Weighted cluster bounds for the Hubbard model with correlated hopping on the chain at n = 1

Spin-½ electrons move on an infinite one-dimensional lattice. The bonds are j–(j+1). Each site has two bonds.

  H = Σ_bonds [−t T_ij + κ(X_ij + X_ji)] + Σ_sites U d_i,

with T_ij = Σ_σ (c†_iσ c_jσ + h.c.), n_i = n_i↑ + n_i↓, d_i = n_i↑ n_i↓ and X_ij = Σ_σ (c†_iσ c_jσ + h.c.) n_i,−σ. Here t = 1, κ = 0.4 and U = 1. There is n = 1 electron per site, and e is the ground-state energy per site. How well do clusters of 2 to 8 sites bound e from below?

Bounds are rounded outwards (lower ones down, upper ones up), and levels are rounded down unless marked “about”. Unless stated otherwise, gaps and percentages come from the printed numbers.

Single bonds. Sharing each site's terms equally among its bonds writes H as a sum of two-site operators h.
  1 per cell: h = −T_12 + 0.4(X_12 + X_21) + 0.5(d_1 + d_2). Its covalent and even ionic singlets form [[0, −1.2], [−1.2, 0.5]]. With N = 0 to 4 electrons the lowest levels are 0, −1, 0.25 − 0.05√601 ≥ −0.9758, 0.3 and 1.
A bond holds N = 2 on average, and that level lies on the levels' lower convex hull, so e ≥ −0.9758.

Upper bounds come from trial states. Uncorrelated sites, filled at random so as to minimize just the on-site terms, have energy 0. A Hartree–Fock state in a doubled cell (local spins up to 0.11, hardly any net spin) gives e ≤ −0.5155. Matrix-product states of bond dimension 16, 40 and 100 give e ≤ −0.5434, −0.5462 and −0.5467. A gap is the distance from a lower bound to −0.5467, relative to the energy 0.5467 gained over the uncorrelated sites.

Anderson's clusters. Averaging a ground state over the lattice's symmetries keeps its energy and gives equivalent terms equal means. So if a cluster operator h has the same total coefficient, for each type of term, as one cell of H − μ Σ n_i, then e − μ = ⟨h⟩, which is at least the lowest level λ of h over all sectors of particle number and Sᶻ. Each bound has its own best μ, and a cluster's means refer to a mixture of the lowest states of h with the right density. The table gives the lower bound on e when each total is shared equally, and when the shares are optimized.
row | sites | bonds | largest sector | equal weights | optimized | gap | seconds
(a) | 0 1 2 | 2 | 9 | −0.6690 | −0.6346 | 16% | 0.1
(b) | 0 1 2 3 | 3 | 36 | −0.6852 | −0.6263 | 15% | 0.1
(c) | 0 1 2 3 4 | 4 | 100 | −0.6210 | −0.5834 | 6.7% | 0.3
(d) | 0 1 2 3 4 5 | 5 | 400 | −0.6288 | −0.5807 | 6.2% | 0.7
(e) | 0 1 2 3 4 5 6 | 6 | 1225 | −0.6004 | −0.5667 | 3.7% | 2
(f) | 0 1 2 3 4 5 6 7 | 7 | 4900 | −0.6050 | −0.5656 | 3.5% | 12
With equal weights (b), (d) and (f) each lose to some smaller cluster. Optimized, (c) with 5 sites beats every equal-weight row.

Number the sites as listed, from 1. Row (a) has bonds 12 23. Its optimized weights, at μ = 1.26, round to
  h = −(T_12 + T_23)/2 + 0.8(X_21 + X_23)/2 + d_2 − 1.26 n_2.
With 0, 1, 2, … electrons the lowest levels are about 0.00, −1.58, −1.895, −1.895, −1.895, −1.58, −1.52. The proved minimum gives e ≥ −1.8946 + 1.26 = −0.6346.

Row (c) has bonds 12 23 34 45. Its optimized weights, at μ = 1.12, round to
  h = −0.32(T_12 + T_45)/2 − 0.68(T_23 + T_34)/2 + 0.06(X_12 + X_54)/2 + 0.2(X_21 + X_45)/2 + 0.25(X_23 + X_43)/2 + 0.29(X_32 + X_34)/2 + 0.61(d_2 + d_4)/2 + 0.39 d_3 − 0.04(n_1 + n_5)/2 − 0.66(n_2 + n_4)/2 − 0.42 n_3.
The levels are about 0.00, −0.87, −1.40, −1.61, −1.703, −1.703, −1.704, −1.62, −1.58, −1.32, −1.24. The proved minimum gives e ≥ −1.7045 + 1.12 = −0.5845. A separate certificate, not shown, has less rounded coefficients, and its own minimum over all particle numbers gives −0.5834.

Row (d) has bonds 12 23 34 45 56. Its optimized weights, at μ = 1.13, round to
  h = −0.21(T_12 + T_56)/2 − 0.49(T_23 + T_45)/2 − 0.3 T_34 + 0.06(X_12 + X_65)/2 + 0.16(X_21 + X_56)/2 + 0.19(X_23 + X_54)/2 + 0.19(X_32 + X_45)/2 + 0.2(X_34 + X_43)/2 + 0.03(d_1 + d_6)/2 + 0.34(d_2 + d_5)/2 + 0.63(d_3 + d_4)/2 − 0.06(n_1 + n_6)/2 − 0.45(n_2 + n_5)/2 − 0.62(n_3 + n_4)/2.
The levels are about 0.00, −0.73, −1.23, −1.50, −1.66, −1.692, −1.711, −1.700, −1.702, −1.64, −1.62, −1.38, −1.26. The proved minimum gives e ≥ −1.7107 + 1.13 = −0.5807.

Row (e) has bonds 12 23 34 45 56 67. In its certificate, at μ = 1.1, h is the sum over rows of the coefficient times the average of the operators.
operators | equal share | mean at equal shares (uncertified) | optimized coefficient, rounded
T_ij, total −1:
  T_12, T_67 | 1/3 | 1.57 | −0.14
  T_23, T_56 | 1/3 | 1.04 | −0.36
  T_34, T_45 | 1/3 | 1.26 | −0.5
d_i, total 1:
  d_1, d_7 | 2/7 | 0.23 | 0
  d_2, d_6 | 2/7 | 0.16 | 0.27
  d_3, d_5 | 2/7 | 0.18 | 0.45
  d_4 | 1/7 | 0.18 | 0.28
X_ij, total 0.8:
  X_12, X_76 | 1/6 | 0.88 | 0.03
  X_21, X_67 | 1/6 | 0.72 | 0.09
  X_23, X_65 | 1/6 | 0.45 | 0.13
  X_32, X_56 | 1/6 | 0.49 | 0.16
  X_34, X_54 | 1/6 | 0.62 | 0.19
  X_43, X_45 | 1/6 | 0.59 | 0.2
n_i, total −1.1:
  n_1, n_7 | 2/7 | 1.10 | −0.02
  n_2, n_6 | 2/7 | 0.93 | −0.3
  n_3, n_5 | 2/7 | 0.99 | −0.49
  n_4 | 1/7 | 0.96 | −0.29
The levels are about 0.00, −0.65, −1.11, −1.38, −1.56, −1.632, −1.666, −1.667, −1.668, −1.637, −1.619, −1.52, −1.47, −1.27, −1.20. The proved minimum gives e ≥ −1.6677 + 1.1 = −0.5677. A separate certificate with less rounded coefficients gives −0.5667. Equal weights let ⟨T_12⟩ exceed ⟨T_23⟩ by 0.53, and the optimum brings both to about 1.25.

Reweighting (e) gains 0.0337, or 63% of its gap at equal weights. By the unrounded bounds of separate runs, reweighting only X_ij gives 42% of that gain, only T_ij gives 40%, only n_i gives 10% and only d_i gives 4%. Reweighting all but X_ij gives 88%, all but T_ij gives 81%, all but n_i gives 59% and all but d_i gives 47%.

The gap 0.0200 of (e) splits among the terms of H by the difference of their uncertified means:
term | coefficient per site | mean in the bound | in the best trial state | part of the gap
T_ij | −1 | 1.25355 | 1.21793 | 0.0356
d_i | 1 | 0.19300 | 0.19277 | −0.0002
X_ij | 0.8 | 0.61733 | 0.59805 | −0.0154

Result: −0.5656 ≤ e ≤ −0.5467, a gap of 3.5%. The lower bound comes from row (f), by a separate certificate that is not shown. The best mean-field energy found, −0.5155, is too high by 0.0312 to 0.0501.